Eight strictly correlated electrons in a dome-shaped dot

In the continuous plane, eight electrons have a density ρ ∝ (1 − r²/4) for r < 2. Pairs at distance d repel with w = 1/d − 1/√(d² + 16). V is the least mean repulsion of any plan, a joint distribution of the 8 positions with density ρ.

Bounds on V are rounded outwards (lower ones down, upper ones up), and percentages come from the printed numbers unless stated otherwise.

A first bound uses only ∫r²ρ = 8·(4/3) = 32/3. As Σ_{i<j} d² = 8Σ|r_i|² − |Σr_i|², the mean d² of the 28 pairs is at most (2/7)·(32/3) ≈ 3.05, and since w is falling and convex in d², V is at least 28 times w at that d²: V ≥ 9.6.

Upper bounds. The mean number N(r) within r is 1, 2, … at r = 0.508, 0.732, 0.915, 1.08, 1.25, 1.41, 1.61. Cut ρ into 1600 thin annuli of equal weight, deal them into 200 equally likely configurations, optimize each one's angles and rotate it at random. Placing electrons at N(r) = t, 1 + t, 2 + t, … for 0 < t < 1 gives V ≤ 13.0867, the zigzag t, 2 − t, 2 + t, 4 − t, 4 + t, … gives 13.0061, and annealing the deal gives 12.9857 (6 s).

Lower bounds. Suppose w ≥ g = u(r) + u(r′) + Σ_{l≤L} K_l(r, r′) cos lθ at all radii and mutual angles θ, where each kernel K_l is positive semidefinite. Summed over all pairs and self-pairs, its term is a sum of squared multipole moments, which average at least those of ρ (zero for l > 0). So V ≥ 7∫ρu + ½∬ρρK₀ − ½Σ∫ρK_l(r, r). A semidefinite program finds g in 18 radial splines, and interval arithmetic checks it everywhere, lowering it slightly where needed. Gaps to the best plan are relative to its repulsion:
L | unknowns | V ≥ | gap | time | g at r = r′ = 1.1
0 | 171 | 8.1631 | 37% | 4 s | 0.235
1 | 342 | 11.4784 | 12% | 6 s | 0.405 + 0.240 cos θ
2 | 513 | 12.5766 | 3.2% | 6 s | 0.506 + 0.381 cos θ + 0.110 cos 2θ
3 | 684 | 12.9043 | 0.63% | 7 s | 0.569 + 0.474 cos θ + 0.179 cos 2θ + 0.050 cos 3θ
4 | 855 | 12.9672 | 0.14% | 8 s | 0.605 + 0.530 cos θ + 0.223 cos 2θ + 0.081 cos 3θ + 0.019 cos 4θ
6 | 1197 | 12.9694 | 0.13% | 11 s | 0.606 + 0.533 cos θ + 0.225 cos 2θ + 0.082 cos 3θ + 0.020 cos 4θ
Terms of g under 0.0005 in size are left out.

So 12.9694 ≤ V ≤ 12.9857. What follows is uncertified. In the best plan, multipole fluctuations account for 8% of the unrounded gap (l = 0), 16% (l = 1), 7% (l = 2), 5% (l = 3), 4% (l = 4) and 3% (l = 6). The rest is any other l, w − g on the plan's pairs, and discretization.

The bound's derivative approximates the Kantorovich potential v = δV/δρ; a trap −v would balance the repulsion. The last three columns are averages over the best plan, for an electron at r and for the count within r:
r | N(r) | ρ | v − v(1.8) | outward force | distance to nearest neighbour | count's variance
0.22 | 0.19 | 1.3 | 3.15 | 0.68 | 0.90 | 0.15
0.39 | 0.60 | 1.2 | 2.99 | 1.1 | 0.95 | 0.24
0.6 | 1.38 | 1.2 | 2.69 | 1.7 | 0.95 | 0.25
0.75 | 2.09 | 1.1 | 2.40 | 2.3 | 0.94 | 0.23
0.89 | 2.85 | 1.0 | 2.08 | 2.4 | 0.95 | 0.48
1 | 3.50 | 0.95 | 1.80 | 2.5 | 1.0 | 0.65
1.1 | 4.11 | 0.89 | 1.55 | 2.6 | 1.0 | 0.20
1.3 | 5.33 | 0.74 | 1.05 | 2.4 | 1.0 | 1.27
1.4 | 5.92 | 0.65 | 0.811 | 2.3 | 1.1 | 0.72
1.5 | 6.47 | 0.56 | 0.587 | 2.1 | 1.1 | 0.33
1.7 | 7.38 | 0.35 | 0.183 | 1.8 | 1.2 | 0.33
1.8 | 7.71 | 0.24 | 0 | 1.7 | 1.3 | 0.21

How closely the rounded series for g follow w at r = r′ = 1.1 (rounded and not yet lowered, they can slightly exceed it):
θ | w | L = 1 | L = 2 | L = 4 | L = 6
15° | 3.233 | 0.637 | 0.969 | 1.377 | 1.384
30° | 1.509 | 0.613 | 0.891 | 1.166 | 1.170
45° | 0.943 | 0.575 | 0.775 | 0.903 | 0.905
60° | 0.668 | 0.525 | 0.642 | 0.668 | 0.668
75° | 0.510 | 0.467 | 0.509 | 0.501 | 0.501
90° | 0.410 | 0.405 | 0.396 | 0.401 | 0.401
105° | 0.344 | 0.343 | 0.312 | 0.341 | 0.341
120° | 0.299 | 0.285 | 0.261 | 0.300 | 0.299
150° | 0.250 | 0.197 | 0.231 | 0.248 | 0.247
180° | 0.235 | 0.165 | 0.235 | 0.236 | 0.236

Each program's dual is a relaxed pair distribution. In any plan 8 + 2⟨Σ_{i<j} cos lθ⟩ is a mean square, but these distributions need to keep it nonnegative only for l ≤ L:
l | L = 1 | L = 2 | L = 4 | L = 6 | plan
1 | 0.4 | 0.2 | 0.03 | 0.03 | 0.03
2 | −42 | 1.6 | 1.7 | 1.7 | 1.9
3 | 29 | −31 | 1.6 | 1.7 | 0.8
4 | 45 | 34 | 0.5 | 0.5 | 1.4
5 | −19 | 9 | 1.6 | 4 | 2.1
6 | −13 | 32 | 24 | 23 | 23

Some of the plan's configurations, as radii and angles from the outermost, with their repulsion before rounding:
1.9 at 0°, 1.2 at 169°, 1.2 at 284°, 1.1 at 111°, 1.1 at 227°, 1.0 at 53°, 0.71 at 342°, 0.16 at 166°: repulsion 13.4
1.8 at 0°, 1.6 at 79°, 1.2 at 251°, 1.2 at 186°, 0.92 at 313°, 0.85 at 125°, 0.69 at 36°, 0.28 at 225°: repulsion 12.8
1.7 at 0°, 1.6 at 78°, 1.3 at 252°, 1.3 at 184°, 0.89 at 312°, 0.83 at 125°, 0.64 at 36°, 0.36 at 222°: repulsion 12.8
1.6 at 0°, 1.5 at 75°, 1.4 at 251°, 1.4 at 181°, 0.88 at 308°, 0.84 at 125°, 0.57 at 35°, 0.42 at 220°: repulsion 12.9
1.6 at 0°, 1.6 at 115°, 1.4 at 289°, 1.3 at 185°, 0.98 at 57°, 0.76 at 238°, 0.52 at 338°, 0.48 at 136°: repulsion 12.9